Density-matrix bounds for H₂PF as the P–F bond stretches, (6e, 6o)

The model geometry is Cs, with these bond lengths in Å: P–F 1.62; each P–H 1.44. Angles: H1–P–H2 91°, H1–P–F 98°. From there P–F is set to r = 1.4, 1.62, 1.9, 2.3, 2.8, 3.2 and 4.1 Å, the pieces moving rigidly. At each point H is the Coulomb Hamiltonian of 6 electrons in the 6 natural orbitals of a ¹A′ CASSCF/cc-pVDZ solution, with 10 inner orbitals (8 a′, 2 a″) kept full. This finite model is defined by its integrals in double precision, and its lower bounds say nothing about the continuum.

Orbitals at 1.62 Å (Cs labels; main atomic weights):
1 (a′): σ(P–F); F 2p 41%, P 3p 35%
2 (a′): σ(P–F, P–H); F 2p 34%, H 1s 30%, P 3p 30%
3 (a″): σ(P–H); H 1s 54%, P 3p 43%
4 (a′): σ*(P–F, P–H); H 1s 38%, P 3p 28%, P 3s 20%
5 (a″): σ*(P–H); P 3p 49%, H 1s 44%
6 (a′): σ*(P–F); P 3p 52%, H 1s 11%, non-valence 25%

E(r) is H's lowest singlet eigenvalue, in millihartree (mEh) from −441.341 hartree. The correlation energy will mean its depth below the restricted Hartree–Fock solution of H that is reached from Φ, the closed-shell determinant of these orbitals with most weight in that state. How do the lower bounds hold up along this path, and do MP2 or coupled cluster fall below them?

Energy bounds are rounded outwards (lower ones down, upper ones up), and MP2, CCSD and CCSD(T) energies towards E. The bounds' gaps, and the percentages that follow, come from the printed numbers.

⟨H⟩ is linear in the one- and two-electron density matrices (the moments), so its minimum under conditions that every state obeys is a lower bound, here certified in interval arithmetic. The minimizing moments are called the optimum. With annihilators a, occupations n = a†a and their total N, ⟨B†B⟩ ≥ 0 for any linear combination B of monomials aa (D), a†a† (Q) or a†a (G). For aaa (T1) or a†aa (T2), the three-electron terms cancel in ⟨B†B + BB†⟩ ≥ 0. The moments are spin-invariant, and obey the sum rules ⟨X(N − 6)⟩ = ⟨XS_z⟩ = 0 for X = 1 or a†a.

Full CI gives the trial state Ψ (¹A′), which is numerically exact, so the gaps below are the lower bounds' own slack.
r | natural occupations | weight of Φ | correlation energy | E ≤
1.4 Å | 1.99 1.98 1.98 0.02 0.02 0.01 | 0.97 | 45.3 | 4.787
1.62 Å | 1.98 1.98 1.97 0.02 0.02 0.02 | 0.97 | 52.1 | −51.772
1.9 Å | 1.98 1.97 1.95 0.05 0.02 0.02 | 0.95 | 63.4 | −33.459
2.3 Å | 1.98 1.97 1.83 0.17 0.02 0.02 | 0.89 | 91.0 | 19.297
2.8 Å | 1.98 1.97 1.51 0.49 0.03 0.02 | 0.73 | 151 | 55.844
3.2 Å | 1.98 1.97 1.28 0.72 0.03 0.02 | 0.62 | 197 | 65.177
4.1 Å | 1.98 1.97 1.06 0.94 0.03 0.02 | 0.52 | 259 | 69.226

Lower bounds, with each gap as a share of the correlation energy:
r | DQ | DQG | DQG+T1 | DQG+T1+T2
1.4 Å | −25.7 (67%) | 3.477 (2.9%) | 4.689 (0.22%) | 4.784 (0.0066%)
1.62 Å | −93.2 (80%) | −53.447 (3.2%) | −51.911 (0.27%) | −51.777 (0.0096%)
1.9 Å | −83.4 (79%) | −35.67 (3.5%) | −33.686 (0.36%) | −33.467 (0.013%)
2.3 Å | −29.3 (53%) | 16.32 (3.3%) | 18.985 (0.34%) | 19.282 (0.016%)
2.8 Å | 5.0 (34%) | 52.73 (2.1%) | 55.479 (0.24%) | 55.832 (0.0079%)
3.2 Å | 11.3 (27%) | 62.44 (1.4%) | 64.849 (0.17%) | 65.169 (0.0041%)
4.1 Å | 10.2 (23%) | 66.90 (0.90%) | 68.984 (0.093%) | 69.221 (0.0019%)
mean seconds | 0.03 | 0.06 | 0.1 | 0.5

Next is the DQG optimum, uncertified. An eigenvalue is the least value of a condition's mean square over B with coefficients of norm 1 (– if above −10⁻⁵).
r | DQG gap | largest difference from Ψ's occupations | T1 eigenvalue | T2 eigenvalue | gap closed by T1
1.4 Å | 1.310 | 0.0021 | −0.0018 | −0.0029 | 93%
1.62 Å | 1.675 | 0.0022 | −0.0020 | −0.0033 | 92%
1.9 Å | 2.211 | 0.0027 | −0.0030 | −0.0042 | 90%
2.3 Å | 2.977 | 0.0032 | −0.0044 | −0.0064 | 90%
2.8 Å | 3.114 | 0.0037 | −0.0053 | −0.0087 | 88%
3.2 Å | 2.737 | 0.0076 | −0.0054 | −0.0091 | 88%
4.1 Å | 2.326 | 0.0045 | −0.0064 | −0.0096 | 90%

At 1.62 Å, Ψ has the leading weights |222000⟩ 0.968, |220020⟩ 0.0049, |112101⟩ 0.0048 (digits are occupations of that point's natural orbitals, in order). The DQG optimum violates T1, for example on orbitals 3 [σ(P–H)], 4 [σ*(P–F, P–H)], 5 [σ*(P–H)] and 6 [σ*(P–F)]. Take B₁ = a₄↓a₄↑a₃↑, B₂ = a₆↑a₄↓a₃↑ and B₃ = a₅↓a₅↑a₃↑ (braces are anticommutators).
rounded mean of | Ψ | DQG
{B₁†, B₁} = n₃↑n₄↑n₄↓ + (1−n₃↑)(1−n₄↑)(1−n₄↓) = 1 − n₃↑ − n₄↑ − n₄↓ + n₃↑n₄↑ + n₃↑n₄↓ + n₄↑n₄↓ | 0.00990 | 0.01033
{B₂†, B₂} = n₃↑n₄↓n₆↑ + (1−n₃↑)(1−n₄↓)(1−n₆↑) | 0.01050 | 0.01017
{B₃†, B₃} = n₃↑n₅↑n₅↓ + (1−n₃↑)(1−n₅↑)(1−n₅↓) | 0.00382 | 0.00277
{B₁†, B₂} = −[n₃↑n₄↓ − (1−n₃↑)(1−n₄↓)]a†₄↑a₆↑ = (1 − n₃↑ − n₄↓)a†₄↑a₆↑ | 0.00194 | 0.00155
{B₁†, B₃} = [n₃↑ + (1−n₃↑)]a†₄↑a†₄↓a₅↓a₅↑ = a†₄↑a†₄↓a₅↓a₅↑ | 0.00446 | 0.00556
{B₂†, B₃} = [n₃↑ + (1−n₃↑)]a†₄↓a†₆↑a₅↓a₅↑ = a†₄↓a†₆↑a₅↓a₅↑ | −0.00221 | −0.00177
For B = 2B₁ − B₂ − 3B₃, the last column gives ⟨B†B + BB†⟩ = 4×0.01033 + 0.01017 + 9×0.00277 − 4×0.00155 − 12×0.00556 − 6×0.00177 = −0.00712, against 0.00994 in Ψ. Alone, this 3×3 block gives E ≥ −53.418, closing 1.7% of the gap.

That optimum also violates T2, for example on orbitals 4 [σ*(P–F, P–H)], 5 [σ*(P–H)] and 6 [σ*(P–F)]. Take B₁ = a†₅↓a₆↑a₄↑, B₂ = a†₆↓a₅↑a₄↑ and B₃ = a†₄↓a₆↑a₅↑.
rounded mean of | Ψ | DQG
{B₁†, B₁} = n₄↑(1−n₅↓)n₆↑ + (1−n₄↑)n₅↓(1−n₆↑) = n₅↓ − n₄↑n₅↓ + n₄↑n₆↑ − n₅↓n₆↑ | 0.0063 | 0.0075
{B₂†, B₂} = n₄↑n₅↑(1−n₆↓) + (1−n₄↑)(1−n₅↑)n₆↓ | 0.0042 | 0.0054
{B₃†, B₃} = (1−n₄↓)n₅↑n₆↑ + n₄↓(1−n₅↑)(1−n₆↑) | 0.0052 | 0.0044
{B₁†, B₂} = −[n₄↑ + (1−n₄↑)]a†₆↑a†₆↓a₅↓a₅↑ = −a†₆↑a†₆↓a₅↓a₅↑ | −0.0017 | −0.0035
{B₁†, B₃} = −[n₆↑ + (1−n₆↑)]a†₄↑a†₄↓a₅↓a₅↑ = −a†₄↑a†₄↓a₅↓a₅↑ | −0.0045 | −0.0056
{B₂†, B₃} = [n₅↑ + (1−n₅↑)]a†₄↑a†₄↓a₆↓a₆↑ = a†₄↑a†₄↓a₆↓a₆↑ | 0.0036 | 0.0047
For B = B₁ − B₂ + 2B₃, the last column gives ⟨B†B + BB†⟩ = 0.0075 + 0.0054 + 4×0.0044 + 2×0.0035 − 4×0.0056 − 4×0.0047 = −0.0037, against 0.0023 in Ψ. Alone, this 3×3 block gives E ≥ −53.437, closing 0.6% of the gap.

At 2.8 Å, where the DQG gap is largest in mEh, Ψ has the leading weights |222000⟩ 0.734, |220200⟩ 0.240, |112011⟩ 0.0078. The DQG optimum violates T2, for example on orbitals 1 [σ(P–H)], 3 [σ(P–F)], 4 [σ*(P–F)] and 6 [σ*(P–H)]. Take B₁ = a†₁↓a₃↓a₃↑ and B₂ = a†₆↑a₄↑a₃↑.
rounded mean of | Ψ | DQG
{B₁†, B₁} = (1−n₁↓)n₃↑n₃↓ + n₁↓(1−n₃↑)(1−n₃↓) = n₁↓ − n₁↓n₃↑ − n₁↓n₃↓ + n₃↑n₃↓ | 0.2507 | 0.2476
{B₂†, B₂} = n₃↑n₄↑(1−n₆↑) + (1−n₃↑)(1−n₄↑)n₆↑ | 0.0012 | −0.0006
{B₁†, B₂} = [n₃↑ + (1−n₃↑)]a†₃↓a†₆↑a₄↑a₁↓ = a†₃↓a†₆↑a₄↑a₁↓ | 0.0113 | 0.0225
The last column's −0.0006 for B₂ is already impossible, and the cross term makes it worse. For B = B₁ − 7B₂, ⟨B†B + BB†⟩ = 0.2476 − 49×0.0006 − 14×0.0225 = −0.0968, against 0.1513 in Ψ. Alone, this 2×2 block gives E ≥ 53.02, closing 9.3% of the gap.

That optimum also violates T1, for example on orbitals 1, 2 [σ(P–H)] and 6 [σ*(P–H)]. Take B₁ = a₆↑a₂↓a₂↑ and B₂ = a₆↑a₁↓a₁↑.
rounded mean of | Ψ | DQG
{B₁†, B₁} = n₂↑n₂↓n₆↑ + (1−n₂↑)(1−n₂↓)(1−n₆↑) = 1 − n₂↑ − n₂↓ − n₆↑ + n₂↑n₂↓ + n₂↑n₆↑ + n₂↓n₆↑ | 0.0097 | 0.0115
{B₂†, B₂} = n₁↑n₁↓n₆↑ + (1−n₁↑)(1−n₁↓)(1−n₆↑) | 0.0042 | 0.0035
{B₁†, B₂} = [n₆↑ + (1−n₆↑)]a†₂↑a†₂↓a₁↓a₁↑ = a†₂↑a†₂↓a₁↓a₁↑ | 0.0060 | 0.0088
In the last column the cross term's size exceeds the Cauchy–Schwarz limit √(0.0115×0.0035) = 0.0063. For B = B₁ − 2B₂, ⟨B†B + BB†⟩ = 0.0115 + 4×0.0035 − 4×0.0088 = −0.0097, against 0.0025 in Ψ. Alone, this 2×2 block gives E ≥ 52.93, closing 6.4% of the gap.

At 4.1 Å, Ψ has the leading weights |222000⟩ 0.517, |220200⟩ 0.457, |112011⟩ 0.0056. The DQG optimum violates T2, for example on orbitals 1 [σ(P–H)], 3 [σ(P–F)], 4 [σ*(P–F)] and 6 [σ*(P–H)]. Take B₁ = a†₁↓a₃↓a₃↑ and B₂ = a†₆↑a₄↑a₃↑.
rounded mean of | Ψ | DQG
{B₁†, B₁} = (1−n₁↓)n₃↑n₃↓ + n₁↓(1−n₃↑)(1−n₃↓) = n₁↓ − n₁↓n₃↑ − n₁↓n₃↓ + n₃↑n₃↓ | 0.4684 | 0.4673
{B₂†, B₂} = n₃↑n₄↑(1−n₆↑) + (1−n₃↑)(1−n₄↑)n₆↑ | 0.0015 | −0.0007
{B₁†, B₂} = [n₃↑ + (1−n₃↑)]a†₃↓a†₆↑a₄↑a₁↓ = a†₃↓a†₆↑a₄↑a₁↓ | 0.0172 | 0.0338
The last column's −0.0007 for B₂ is already impossible, and the cross term makes it worse. For B = B₁ − 9B₂, ⟨B†B + BB†⟩ = 0.4673 − 81×0.0007 − 18×0.0338 = −0.1978, against 0.2803 in Ψ. Alone, this 2×2 block, the better of two tried, gives E ≥ 67.17, closing 12% of the gap.

MP2, CCSD (iterated from the CISD amplitudes) and CCSD(T) are floating-point values for the same H, on the restricted Hartree–Fock solution that Φ relaxes to. A value below a lower bound is marked with the first rung that shows it. Unmarked values lie above E.
r | HOMO–LUMO gap (hartree) | MP2 | CCSD | CCSD(T)
1.4 Å | 1.01 | 19.4 | 4.813 | 4.794
1.62 Å | 0.99 | −34.4 | −51.733 | −51.762
1.9 Å | 0.92 | −10.9 | −33.373 | −33.438
2.3 Å | 0.58 | 55.7 | 19.51 | 19.317
2.8 Å | 0.34 | 119.8 | 56.08 | 55.54 < DQG+T1+T2
3.2 Å | 0.25 | 140.4 | 65.287 | 64.27 < DQG+T1
4.1 Å | 0.15 | 113.5 | 69.052 < DQG+T1+T2 | 67.1 < DQG+T1
CCSD(T) is below this H's exact energy at 2.8 Å, 3.2 Å and 4.1 Å, at 4.1 Å by at least 69.221 − 67.1 = 2.121 mEh (0.82% of the correlation energy). CCSD is below this H's exact energy at 4.1 Å, by at least 69.221 − 69.052 = 0.169 mEh (0.065% of the correlation energy).

One point's lower bound and another's upper bound enclose E(4.1 Å) − E(1.62 Å), which the trial energies put at 120.998.
conditions | at least | at most | width over that
DQG | 66.90 − (−51.772) = 118.672 | 69.226 − (−53.447) = 122.673 | 3.3%
DQG+T1 | 68.984 − (−51.772) = 120.756 | 69.226 − (−51.911) = 121.137 | 0.31%
DQG+T1+T2 | 69.221 − (−51.772) = 120.993 | 69.226 − (−51.777) = 121.003 | 0.0083%
DQG proves that 1.62 Å is the lowest of these points in this orbital space, whereas DQ cannot rule out 1.9 Å.